112 electrons with spin and two valleys in a two-dimensional parabolic dot

N = 112 electrons with spin and two valleys have H = Σ½(pᵢ² + rᵢ²) + ΣV(rᵢⱼ) on ℝ², in oscillator units, with V = 10/r for each of 6216 pair distances r. E is the ground-state energy.

Bounds are rounded outwards (lower ones down, upper ones up). Gaps come from the printed numbers.

Filling shells gives 4 × 1 + 8 × 2 + 12 × 3 + 16 × 4 + 20 × 5 + 24 × 6 + 28 × 7 = 560 for V = 0, of which 559 is internal. Keeping fractions x of the internal kinetic energy and y of the trap leaves 559√(xy).

Tangent: convexity in r² gives 1/r ≥ 3/(2 × 10.4) − r²/(2 × 10.4³). Over 6216 pairs that uses 112 × 10/10.4³ = 0.995676 of the trap, so E ≥ 1 + 559√0.004324 + 93240/10.4, at least 9003.14.

Pairs: give them 0.7 of the kinetic energy and 0.99 of the trap, as 1.4p²/112 + 0.99r²/224 + 10/r each. Its levels are certified to be at least 1.4524 if even and 1.4525 if odd, and the Young diagram [4²⁸] allows the most even pairs, (6216 − 1344)/2 = 2436. So E ≥ 1 + 559√(0.3 × 0.01) + 2436 × 1.4524 + 3780 × 1.4525 ≥ 9060.11. Giving them everything, as Hall and Post do, yields 9075.87, which is better.

Onsager: centre a countercharge 112 on the centre of mass, ρ = 0, with surface density ∝ √(13.85² − ρ²). In the plane its potential is at least 84π(1 − ρ²/383.645)/13.85, and its self-energy is 3763.2π/13.85. Spreading each electron on a sphere of radius 13.85/√336 costs at most √336/13.85. As field energy is positive, ΣV + 0.993299 × ½Σρᵢ² ≥ 10 × (1280.4088 − 148.2306) up to rounding, so E ≥ 1 + 559√0.006701 + 11321.7820, at least 11368.54.

From above, take the closed-shell determinant at internal frequency Ω. By relative quanta q, with 1/r in units of √(πΩ/2):
q | pairs | ⟨1/r⟩ | product
0 | 208929/512 | 1 | 408.064
1 | 121555/128 | 1/2 | 474.824
2 | 164745/256 | 1/2 | 321.768
3 | 135695/128 | 3/8 | 397.544
4 | 303135/512 | 3/8 | 222.023
5 | 54915/64 | 5/16 | 268.140
6 | 54831/128 | 5/16 | 133.865
7 | 35595/64 | 35/128 | 152.078
8 | 126063/512 | 35/128 | 67.325
9 | 35175/128 | 63/256 | 67.628
10 | 25641/256 | 63/256 | 24.649
11 | 10395/128 | 231/1024 | 18.320
12 | 9009/512 | 231/1024 | 3.969
The sum is 2560.197, so the energy is 1 + 279.5(Ω + 1/Ω) + 32087.311√Ω, and Ω = 0.07 gives E ≤ 12502.93.

Relative to the shift 12502.93 − 560, the gaps are 29% for the tangent, 29% for pairs and 9.5% for Onsager, so 11368.54 ≤ E ≤ 12502.93.

For other N:
N | free | tangent point | tangent bound | radius | Onsager | Ω | upper
56 | 200 | 8.3 | 2812.70 | 11 | 3390.04 | 0.08 | 3890.67
111 | 553 | 10.4 | 8869.74 | 13.8 | 11193.60 | 0.07 | 12315.68
113 | 568 | 10.45 | 9140.34 | 13.9 | 11543.67 | 0.07 | 12692.14
224 | 1584 | 13.1 | 28694.44 | 17.45 | 37453.32 | 0.06 | 40017.37